Quantum free energy of scalar vibrations on the kagome lattice with second neighbours at T = 1/4

The infinite kagome lattice with second neighbours has sites A, B and C in each cell (r₁,r₂). With a bare letter meaning cell 0, the bonds of type 1 are the translates of A–B, A–B(−1,0), A–C, A–C(0,−1), B–C and B–C(1,−1); those of type 2 are the translates of A–B(0,−1), A–B(−1,1), A–C(−1,0), A–C(1,−1), B–C(1,0) and B–C(0,−1). Each site has one displacement u, with mass 4 on A and 1 on B, C. Bonds have energy ½κ(u − u′)², with κ = 2 on type 1 and 1 on type 2. With ħ and Boltzmann's constant 1, bound W, the excess of the quantum over the classical free energy per mode.

Bounds are rounded outwards (lower ones down, upper ones up), and the gaps between them come from the printed numbers.

W is the mean of g = T ln(sinh y/y), y = 2√x, over the eigenvalues x = ω² of D, the matrix of force constants with each row divided by the mass of its site. As a sum of T ln(1 + x/ν²) over Matsubara frequencies ν, g(x) has derivatives of alternating sign. The absolute entries of D map the site weights (1, 4, 4) to (15, 78, 78), at most 39/2 times as much, so x ≤ 39/2.

Site A has four springs of 2 to mass 1 and four springs of 1 to mass 1, so Dᵢᵢ = 3 and (D²)ᵢᵢ = 3² + 4×1 + 4×1/4 = 14.
Each of the two sites B and C has two springs of 2 to mass 4, two springs of 2 to mass 1, two springs of 1 to mass 4 and two springs of 1 to mass 1, so Dᵢᵢ = 12 and (D²)ᵢᵢ = 12² + 2×1 + 2×4 + 2×1/4 + 2×1 = 313/2.

For k = 0, 1, …, the moments mₖ = ⟨xᵏ⟩ begin 1, 9, 109, 1455, 40821/2, 1186651/4, 17744213/4, 543090039/8. The means of (39/2 − x)xᵏ begin 21/2, 133/2, 1341/2, 7962, 101342, 10790963/8.

A Gauss, Radau or Lobatto rule replaces the spectrum by a few weighted nodes with the same moments up to order K, fixing none, one or both ends of x's range as nodes. The others are the roots of a polynomial that is orthogonal under the weight which vanishes at those ends. The rule integrates a Hermite interpolant of g, whose remainder has one sign, so rules with a node at 0 give lower bounds and the others upper bounds.
K = 1: Lobatto gives (7/13) g(0) + (6/13) g(39/2), so W ≥ 0.687.
   Gauss gives g(9), so W ≤ 0.879.
K = 2: Radau gives (28/109) g(0) + (81/109) g(109/9), so W ≥ 0.803.
   Radau gives (63/79) g(19/3) + (16/79) g(39/2) ≈ 0.543 + 0.302, so W ≤ 0.845.
K = 3: Lobatto gives 0.2002 g(0) + 0.7004 g(1341/133) + 0.09941 g(39/2) ≈ 0 + 0.667 + 0.148, so W ≥ 0.815.
   Gauss, from the roots of 14x² − 237x + 607, gives 0.4496 g(3.146) + 0.55036 g(13.783) ≈ 0.1784 + 0.6504, so W ≤ 0.829.
K = 4: Radau, from the roots of 2428x² − 50199x + 215439, gives 0.1314 g(0) + 0.4319 g(6.079) + 0.43672 g(14.596) ≈ 0 + 0.2853 + 0.5365, so W ≥ 0.8218.
   Radau, from the roots of 10472x² − 156051x + 319611, gives 0.37678 g(2.451) + 0.57825 g(12.45) + 0.044971 g(39/2) ≈ 0.1220 + 0.6375 + 0.0670, so W ≤ 0.8265.
K = 5: Lobatto, from the roots of 319611x² − 5602888x + 18225468, gives 0.09306 g(0) + 0.35722 g(4.3150) + 0.518870 g(13.2154) + 0.03085 g(39/2) ≈ 0 + 0.18191 + 0.59587 + 0.04597, so W ≥ 0.8237.
   Gauss, from the roots of 2264x³ − 63736x² + 487449x − 733937, gives 0.319528 g(1.98415) + 0.4364 g(10.29) + 0.2441 g(15.88) ≈ 0.0867 + 0.4215 + 0.3174, so W ≤ 0.8256.

Gaps are relative to the last row's midpoint, W ≈ 0.825, and some odd K are skipped.
K | W ≥ | W ≤ | gap/W
6 | 0.82489 | 0.82538 | 0.059%
7 | 0.82503 | 0.82525 | 0.027%
8 | 0.825097 | 0.825189 | 0.011%
10 | 0.825124 | 0.825140 | 0.0019%
12 | 0.8251335 | 0.8251359 | 0.00029%
14 | 0.82513417 | 0.82513463 | 5.6×10⁻⁵%
These rules and 20 exact moments took 0.1 s. The Wigner–Kirkwood series begins 3/2 − 109/45 + 1552/189 − 54428/1575 ≈ −27.27, with growing terms. At K = 8, knowing only x ≤ 39 gives W ≤ 0.825222, and having no ceiling W ≤ 0.825246, which multiply the gap by 1.4 and 1.6.

Doubling the mass of every A changes the moments to 1, 17/2, 1261/12, 11331/8, 959123/48, …, and K = 14 then gives 0.77309158 ≤ W′ ≤ 0.77309189. The reduced isotopic partition-function ratio r per A has ln r = 3(W − W′)/T, so 0.6245073 ≤ ln r ≤ 0.6245166, where Bigeleisen and Mayer's first-order formula gives 1.00.